Building Bazley's bound for ¹A₁, ³A₁ and ³E in two electrons on charges 3/2, 1, 1 and 1 (regular tetrahedron, R = 2 bohr)

Two electrons move in the continuum around fixed point charges: X(1), X(2), X(3) and X(4) form a regular tetrahedron of edge R, where R = 2. In atomic units Ĥ = h₁ + h₂ + 1/r₁₂, with h = −∇²/2 − (3/2)/r_X(1) − 1/r_X(2) − 1/r_X(3) − 1/r_X(4). Energies omit the Coulomb energy among the centres, 3·1/2 + 3·(3/2)/2 = 3.75. The point group is C3v, with X(1) at (0, 0, 1.09), X(2) at (1.15, 0, −0.54), X(3) at (−0.58, 1.00, −0.54) and X(4) at (−0.58, −1.00, −0.54). In each of the sectors ¹A₁ (totally symmetric), ³A₁ and ³E (transforming like x), the levels are E₀ ≤ E₁ ≤ …, with each multiplet counted once. Which configurations carry the lower bound on E₀?

Bounds are rounded outwards (lower ones down, upper ones up). Gaps and percentages come from the printed numbers.

The states of h below −0.49 are counted by the eigenvalues above 1 of its Birman–Schwinger kernel. Expanding that in 1540 Sturmians, with a bound on the rest, shows that eigenvalue number 30 is at most 0.948, so there are only 29: 10×a₁ + 9×e + a₂. Gaussian orbitals |i⟩ approximate those, and 4×a₁ + 3×e more, marked °, allow for correlation. Bounds on their residuals prove h ≥ Σ eᵢ|i⟩⟨i| − 0.49(1 − P), where P projects on all 39. These are the main ones used below, with their radius about the centre of charge, their mean inverse distance from each kind of centre (which shows where they sit) and their e:

orbital | √⟨r²⟩ | ⟨1/r_X(1)⟩ | ⟨1/r_X(2)⟩ | e
1a₁ | 1.30 | 1.18 | 0.66 | −2.8075
2a₁ | 1.63 | 1.02 | 0.66 | −2.1047
1e | 1.80 | 0.52 | 0.72 | −1.8402
3a₁ | 2.87 | 0.48 | 0.41 | −1.2323
4a₁ | 2.6 | 0.49 | 0.46 | −1.1277
2e | 2.6 | 0.50 | 0.46 | −1.1187
5a₁ | 3.6 | 0.42 | 0.33 | −0.9353
4e | 3.9 | 0.31 | 0.34 | −0.8794
6a₁ | 5.0 | 0.29 | 0.27 | −0.6919
9e | 6.6 | 0.20 | 0.21 | −0.5229
11a₁° | 3.6 | 0.57 | 0.48 | −0.3553
14a₁° | 3.5 | 1.10 | 0.44 | −0.1351
12e° | 3.7 | 0.47 | 0.56 | −0.1250

Without repulsion a configuration has its bare energy, the sum of its e. A state with an electron outside P is only known to lie above −2.8075 − 0.49 = −3.2975, a ceiling on every bound from these orbitals. Bazley's projection restores part of the repulsion: by Cauchy–Schwarz, 1/r₁₂ is at least the operator that is (Q r₁₂ Q)⁻¹ on a set Q of configurations and 0 elsewhere, so that replacement lowers every level. A bound is set either by an eigenvalue of the matrix inside Q or by something left outside. Q starts from the lowest configuration. Each later step adds the lowest one outside if that holds the bound down, and otherwise the one that gains most at that step. The first few give a certificate: with their bare energies D on a diagonal and a rounded matrix M ≥ Q r₁₂ Q, completing squares in D + M⁻¹ − x leaves as many negative ones as there are eigenvalues below x. That is done with the exact M⁻¹ and shown rounded, without terms under 0.0005, and rounding M and x can leave it a little below the table's row for the same configurations. The conclusions use each table's last row, and not these short certificates.

¹A₁ has 14·15/2 (a₁⊗a₁) + 12·13/2 (e⊗e) + 1·2/2 (a₂⊗a₂) = 184 configurations. From above, 128 correlated Gaussians give −4.8984, which leaves 0.7166 to recover from bare (1a₁)².

added to Q | its bare energy | bound set by | E₀ ≥ | recovered
(1a₁)² | −2.8075 − 2.8075 = −5.6150 | Q's matrix | −4.9945 | 86.6%
1a₁ 3a₁ | −2.8075 − 1.2323 = −4.0398 | Q's matrix | −4.9784 | 88.8%
(2a₁)² | −2.1047 − 2.1047 = −4.2094 | Q's matrix | −4.9662 | 90.5%
(1e)² | −1.8402 − 1.8402 = −3.6804 | Q's matrix | −4.9557 | 92.0%
1a₁ 11a₁° | −2.8075 − 0.3553 = −3.1628 | Q's matrix | −4.9520 | 92.5%
1a₁ 6a₁ | −2.8075 − 0.6919 = −3.4994 | Q's matrix | −4.9458 | 93.4%
1e 4e | −1.8402 − 0.8794 = −2.7196 | Q's matrix | −4.9439 | 93.7%
all 184 |  | Q's matrix | −4.9191 | 97.1%

For the first three, with x = −4.968:

rows of M | rows of M⁻¹, to four decimals | diagonal of D + M⁻¹ − x
1.613  −0.398  −0.335 | 0.6620  0.0875  0.0986 | 0.0150
−0.398  2.826  0.165 | 0.0875  0.3670  −0.0149 | 1.2952
−0.335  0.165  2.102 | 0.0986  −0.0149  0.4926 | 1.2512

The quadratic form is about 1.295(v₂ + 0.068v₁ − 0.011v₃)² + 1.251(v₃ + 0.080v₁)² + 0.0012v₁². Outside Q nothing is below 1a₁ 2a₁ at −4.9122, so E₀ ≥ −4.968, against the table's −4.9662.

³A₁ has 14·13/2 (a₁⊗a₁) + 12·11/2 (e⊗e) = 157 configurations. From above, 128 correlated Gaussians give −4.4243, which leaves 0.4879 to recover from bare 1a₁ 2a₁.

added to Q | its bare energy | bound set by | E₀ ≥ | recovered
1a₁ 2a₁ | −2.8075 − 2.1047 = −4.9122 | Q's matrix | −4.4663 | 91.4%
2a₁ 3a₁ | −2.1047 − 1.2323 = −3.3370 | Q's matrix | −4.4592 | 92.8%
2a₁ 4a₁ | −2.1047 − 1.1277 = −3.2324 | Q's matrix | −4.4563 | 93.4%
1a₁ 5a₁ | −2.8075 − 0.9353 = −3.7428 | Q's matrix | −4.4538 | 94.0%
2a₁ 11a₁° | −2.1047 − 0.3553 = −2.4600 | Q's matrix | −4.4514 | 94.4%
2a₁ 6a₁ | −2.1047 − 0.6919 = −2.7966 | Q's matrix | −4.4477 | 95.2%
1a₁ 14a₁° | −2.8075 − 0.1351 = −2.9426 | Q's matrix | −4.4460 | 95.6%
all 157 |  | Q's matrix | −4.4304 | 98.7%

For the first three, with x = −4.461:

rows of M | rows of M⁻¹, to four decimals | diagonal of D + M⁻¹ − x
2.26  −0.38  −0.24 | 0.4552  0.0542  0.0341 | 0.0040
−0.38  3.14  0.08 | 0.0542  0.3251  −0.0042 | 1.4491
−0.24  0.08  3.08 | 0.0341  −0.0042  0.3274 | 1.5560

The quadratic form is about 1.556(v₃ + 0.022v₁ − 0.003v₂)² + 1.449(v₂ + 0.037v₁)² + 0.0012v₁². Outside Q nothing is below 1a₁ 3a₁ at −4.0398, so E₀ ≥ −4.461, against the table's −4.4563.

³E has 14·12 (a₁⊗e) + 12·11/2 (e⊗e) + 12·1 (e⊗a₂) = 246 configurations. From above, 128 correlated Gaussians give −4.1742, which leaves 0.4735 to recover from bare 1a₁ 1e.

added to Q | its bare energy | bound set by | E₀ ≥ | recovered
1a₁ 1e | −2.8075 − 1.8402 = −4.6477 | Q's matrix | −4.2154 | 91.3%
1e 3a₁ | −1.8402 − 1.2323 = −3.0725 | Q's matrix | −4.2083 | 92.8%
1a₁ 4e | −2.8075 − 0.8794 = −3.6869 | Q's matrix | −4.2038 | 93.7%
1a₁ 12e° | −2.8075 − 0.1250 = −2.9325 | Q's matrix | −4.2015 | 94.2%
1a₁ 9e | −2.8075 − 0.5229 = −3.3304 | Q's matrix | −4.1991 | 94.7%
2a₁ 2e | −2.1047 − 1.1187 = −3.2234 | Q's matrix | −4.1973 | 95.1%
1e 11a₁° | −1.8402 − 0.3553 = −2.1955 | Q's matrix | −4.1955 | 95.5%
all 246 |  | Q's matrix | −4.1802 | 98.7%

For the first three, with x = −4.208:

rows of M | rows of M⁻¹, to four decimals | diagonal of D + M⁻¹ − x
2.33  −0.40  −0.38 | 0.4446  0.0510  0.0408 | 0.0049
−0.40  3.33  0.20 | 0.0510  0.3071  −0.0108 | 1.4426
−0.38  0.20  3.89 | 0.0408  −0.0108  0.2616 | 0.7827

The quadratic form is about 1.443(v₂ + 0.035v₁ − 0.007v₃)² + 0.783(v₃ + 0.053v₁)² + 0.0009v₁². Outside Q nothing is below 2a₁ 1e at −3.9449, so E₀ ≥ −4.208, against the table's −4.2038.

Taking out of the full Q every configuration with an orbital of one symmetry lowers the bounds by:

orbitals | ¹A₁ | ³A₁ | ³E
a₁ | 0.6959 (to bare (1a₁)²) | 0.4818 (to bare 1a₁ 2a₁) | 0.4675 (to bare 1a₁ 1e)
e | 0.0226 | 0.0058 | 0.4675 (to bare 1a₁ 1e)
a₂ | 0.0001 | unused | under 0.0001

The full bounds took 41 s. In the vector that attains each (uncertified), the slack comes from the projected repulsion and from replacing h by e. Those two parts reach from the unrounded bound up to that vector's own true energy, and so need not add up to the gap to the Gaussians' upper bound. That gap is also given relative to the ionization energy (the ion's ground energy, from a separate trial function, less this level's upper bound: −2.807 + 4.898 = 2.091 for ¹A₁, −2.807 + 4.424 = 1.617 for ³A₁, −2.807 + 4.174 = 1.367 for ³E).

sector | leading weights | true − projected repulsion | ⟨h₁ + h₂⟩ − bare | gap
¹A₁ | (1a₁)² 0.954, 1a₁ 2a₁ 0.018, (2a₁)² 0.010 | 0.6602 − 0.6367 = 0.0235 | 0.0019 | 0.0207 (0.99%)
³A₁ | 1a₁ 2a₁ 0.990, 2a₁ 3a₁ 0.0022, 1a₁ 5a₁ 0.0020 | 0.4717 − 0.4668 = 0.0049 | 0.0019 | 0.0061 (0.38%)
³E | 1a₁ 1e 0.987, 1a₁ 4e 0.0054, 1e 3a₁ 0.0021 | 0.4559 − 0.4512 = 0.0047 | 0.0019 | 0.0060 (0.44%)